Where the heavier nuclei go in HeH₄⁵⁺ as an uneven chain

Sites 1–5 are fixed on the z axis at 0, 0.7, 1.75, 2.8 and 4.2. Arrangement I has He on 1; II has He on 2; III has He on 3; IV has He on 4; V has He on 5. The other sites hold protons. An electron in ℝ³ has H = −½Δ − Σ Zᵢ/rᵢ in atomic units, Zᵢ being the 5 charges and rᵢ its distances to them. How do I, II, III, IV and V rank by the ground energy E, and by E + U with the nuclear repulsion U?

Bounds are rounded outwards (lower ones down, upper ones up). Differences and the percentage come from the printed bounds.

First, each one's point group, its repulsion, and the upper bound from an atomic orbital exp(−Zᵢrᵢ) on the best site:
I (C∞v): U = 2/0.7 + 2/1.05 + 1/1.4 + 2/1.75 + 1/2.1 + 1/2.45 + 2/2.8 + 1/3.5 + 2/4.2 is in [8.97959, 8.97960]. Site 1 feels the potential 1/0.7 + 1/1.75 + 1/2.8 + 1/4.2 ≈ 2.60, and gives E ≤ −4.38.
II (C∞v): U = 2/0.7 + 3/1.05 + 1/1.4 + 1/1.75 + 2/2.1 + 1/2.45 + 1/2.8 + 2/3.5 + 1/4.2 is in [9.52721, 9.52722]. Site 2 feels the potential 1/0.7 + 1/1.05 + 1/2.1 + 1/3.5 ≈ 3.14, and gives E ≤ −4.88.
III (C∞v): U = 1/0.7 + 4/1.05 + 1/1.4 + 2/1.75 + 1/2.1 + 2/2.45 + 1/2.8 + 1/3.5 + 1/4.2 is in [9.26870, 9.26871]. Site 3 feels the potential 2/1.05 + 1/1.75 + 1/2.45 ≈ 2.88, and gives E ≤ −4.79.
IV (C∞v): U = 1/0.7 + 3/1.05 + 2/1.4 + 1/1.75 + 2/2.1 + 1/2.45 + 2/2.8 + 1/3.5 + 1/4.2 is in [8.88435, 8.88436]. Site 4 feels the potential 1/1.05 + 1/1.4 + 1/2.1 + 1/2.8 ≈ 2.50, and gives E ≤ −4.44.
V (C∞v): U = 1/0.7 + 2/1.05 + 2/1.4 + 1/1.75 + 1/2.1 + 2/2.45 + 1/2.8 + 2/3.5 + 2/4.2 is in [8.03061, 8.03062]. Site 5 feels the potential 1/1.4 + 1/2.45 + 1/3.5 + 1/4.2 ≈ 1.65, and gives E ≤ −3.63.

By Lieb's monotonicity theorem, E can't fall if none of the 10 distances shrinks. No matching of equal nuclei does that for any two of I, II, III, IV and V.

Write E = −k²/2. Relative to −½Δ + k²/2, each k/rᵢ has the eigenvalue 1/n on the nth shell of Sturmians (hydrogen orbitals with exponent k) about its site. Raising these to 1/(N+1) past shell N can only strengthen the attraction, and dropping them only weaken it, so finite matrices enclose E (Birman–Schwinger). The table has these enclosures, and how many of the 10 pairs they order.
N | I | II | III | IV | V | by E | by E+U | time
2 | [−6.15, −3.54] | [−6.25, −3.81] | [−5.91, −3.54] | [−5.77, −3.21] | [−5.60, −2.66] | 0 | 0 | 0.2 s
4 | [−5.10, −4.14] | [−5.34, −4.50] | [−5.08, −4.47] | [−4.79, −4.15] | [−4.26, −3.44] | 2 | 0 | 0.2 s
6 | [−4.84, −4.42] | [−5.13, −4.77] | [−4.96, −4.77] | [−4.65, −4.45] | [−3.97, −3.71] | 6 | 1 | 0.2 s
8 | [−4.76, −4.57] | [−5.07, −4.91] | [−4.921, −4.849] | [−4.605, −4.522] | [−3.91, −3.78] | 8 | 6 | 0.3 s
12 | [−4.716, −4.660] | [−5.030, −4.985] | [−4.905, −4.881] | [−4.585, −4.557] | [−3.868, −3.829] | 10 | 9 | 0.7 s

N = 12 leaves open I/IV in E + U. The ground state is invariant under its point group, and the same shells give a floor ρ under the second invariant level. So an invariant Gaussian trial function with variance σ² has Temple's E ≥ ⟨H⟩ − σ²/(ρ − ⟨H⟩).
I: 255 functions (19 s) give E ≤ ⟨H⟩ ≤ −4.697005 and σ² ≤ 0.000159; with ρ = −3.47, E(I) ≥ −4.697005 − 0.000159/1.227005 ≥ −4.69714.
IV: 255 functions (16 s) give E ≤ ⟨H⟩ ≤ −4.574147 and σ² ≤ 0.000142; with ρ = −3.6, E(IV) ≥ −4.574147 − 0.000142/0.974147 ≥ −4.57430.

With the best bounds above, the differences in E are III − II in [0.080, 0.149], I − III in [0.183, 0.208], IV − I in [0.12270, 0.12300] and V − IV in [0.706, 0.746]. So II < III < I < IV < V. The widest enclosure is 4.0% of the least difference between II and V, 1.117. The single orbitals wrongly put IV below I. The differences in E + U are I − V in [0.080, 0.120], IV − I in [0.02745, 0.02777], III − IV in [0.053, 0.078] and II − III in [0.109, 0.179]. So V < I < IV < III < II. I beats IV although its nuclei repel more.